Stability against breakup of charges (+3, −2, −2, +2) of masses (∞, 2, 1.5, 1) in a plane

Four point charges move in a continuous plane, with H = Σ pᵢ²/2mᵢ + Σᵢ<ⱼ qᵢqⱼ/rᵢⱼ and ħ = 1. Particles 1 to 4 have charges +3, −2, −2, +2 and masses ∞, 2, 1.5, 1. E is the bottom of the spectrum. Labels such as 12 name groups of particles. Is there a bound state, and by how much?

All bounds are rounded outwards (lower ones down, upper ones up), with T and the required −V rounded up. Percentages come from the printed numbers and, except the first trial function's, are rounded down.

By the HVZ theorem the continuum starts at the lowest breakup into two fragments. A trial energy proves binding only against lower bounds on those. A fragment with no attraction counts as 0, and a pair with attraction −g/r and ν = 1/mᵢ + 1/mⱼ has −2g²/ν. Triples are bounded below by a verified local energy (Barta) or by their pairs. Upper bounds come from Gaussians or from their own breakups. Rounded outwards:
12: g = 6, ν = 0.5, energy −144
13: g = 6, ν = 2/3, energy −108
24: g = 4, ν = 1.5, energy [−21.334, −21.333]
34: g = 4, ν = 5/3, energy −19.2
123: [−173.945, −172.725], at least 19% below its pair 12
124: [−144.222, −144.000], not shown to be below its pair 12
134: [−108.187, −108.000], not shown to be below its pair 13
234: [−23.285, −23.107], at least 8.3% below its pair 24

The breakups are:
fragments | their charges | energy
123 + 4 | −1, +2 | [−173.945, −172.725]
12 + 34 | +1, 0 | −163.2
124 + 3 | +3, −2 | [−144.222, −144.000]
13 + 24 | +1, 0 | [−129.334, −129.333]
134 + 2 | +3, −2 | [−108.187, −108.000]
234 + 1 | −2, +3 | [−23.285, −23.107]
14 + 23 | +5, −4 | 0
The lowest is 123 + 4. If the lowest breakup has oppositely charged fragments, their 1/r tail binds them. So it's enough to get below the breakups whose fragments aren't oppositely charged, which lie at or above −163.200 (12 + 34). The fragments 123 + 4 already do, so the system is bound whatever a trial function gives.

A first trial function is exp(−Σ aᵢⱼrᵢⱼ²), with a₁₂ = 220, a₁₃ = 22, a₂₄ = 1.2, a₃₄ = 2.2 and the rest zero. Its kinetic energy is Σaν ≈ (220 × 0.5 + 22 × 2/3 + 1.2 × 1.5 + 2.2 × 5/3) ≈ 130.1. Each ⟨1/r⟩ is √(2π/Ω), where Ω is the pair's resistance in a network of conductances aᵢⱼ: Ω₁₂ = 0.004530, Ω₁₃ = 0.04391, Ω₁₄ = 0.3131, Ω₂₃ = 0.04813, Ω₂₄ = 0.3143, Ω₃₄ = 0.3001. The potential energy is −6 × 37.24 − 6 × 11.96 + 6 × 4.480 + 4 × 11.43 − 4 × 4.471 − 4 × 4.576 ≈ −258.8. The total, about −128.7, is 26% short of −173.945.

Sums of such Gaussians, with every aᵢⱼ locally optimized as a random search adds terms, under a growing cap on their widths, give in ball arithmetic the upper bounds U. Margins are relative, and rounded down.
Gaussians | U | margin below −173.945 | below −172.725 (no proof) | seconds
1 | −129.5 | −25.6% | −25.1% | 0.01
3 | −164.0 | −5.72% | −5.06% | 0.06
8 | −175.2 | 0.721% | 1.43% | 0.2
20 | −179.571 | 3.23% | 3.96% | 0.5
60 | −180.829 | 3.95% | 4.69% | 1.7
200 | −180.986 | 4.04% | 4.78% | 7.7

U first passes −173.945 with eight Gaussians. The system is bound, by at least 7.04. A separate splitting of H into triples gives E ≥ −189.50, so the binding energy is at most 16.8.

In the last trial state (⟨1/r⟩ is rounded so as to raise the energy, and ⟨r⟩ is uncertified):
pairs | qᵢqⱼ | ⟨1/r⟩ | ⟨r⟩ | ⟨r⟩ of the pair alone
12 | −6 | 42.751 | 0.0495 | 0.0417
13 | −6 | 24.723 | 0.0908 | 0.0556
14 | +6 | 6.0312 | 0.274 | –
23 | +4 | 15.296 | 0.112 | –
24 | −4 | 6.5049 | 0.276 | 0.188
34 | −4 | 7.1175 | 0.272 | 0.208
Its potential energy is thus V ≤ −361.96, and its kinetic energy is found to be T ≤ 234.57/m₂ + 83.810/m₃ + 7.8319/m₄. For other masses the same state, best dilated, gives E ≤ −V²/(4T). That proves binding if it's below each breakup whose fragments don't have opposite charges, since a 1/r tail binds any that do. For example:
change | T | E ≤ | those breakups ≥ | verdict
m₂ × 0.5 | 298.28 | −109.80 | −124.00 (13 + 24) | undecided
m₂ × 0.9 | 194.03 | −168.80 | −148.80 (12 + 34) | bound
m₂ × 1.1 | 170.33 | −192.29 | −177.60 (12 + 34) | bound
m₂ × 2 | 122.35 | −267.70 | −307.20 (12 + 34) | undecided
m₃ × 0.5 | 236.87 | −138.27 | −157.72 (12 + 34) | undecided
m₃ × 0.9 | 187.20 | −174.96 | −162.39 (12 + 34) | bound
m₃ × 1.1 | 175.92 | −186.18 | −163.93 (12 + 34) | bound
m₃ × 2 | 153.06 | −213.99 | −237.34 (13 + 24) | undecided
m₄ × 0.5 | 188.83 | −173.45 | −156.00 (12 + 34) | bound
m₄ × 0.9 | 181.87 | −180.09 | −162.00 (12 + 34) | bound
m₄ × 1.1 | 180.28 | −181.68 | −164.31 (12 + 34) | bound
m₄ × 2 | 177.08 | −184.96 | −171.43 (12 + 34) | bound
At the original masses it's enough that −V ≥ 354.88 > √(4 × 181.00 × 173.945). The repulsions add up to at most 97.38 and can only raise thresholds, so they could all be 7.2% stronger.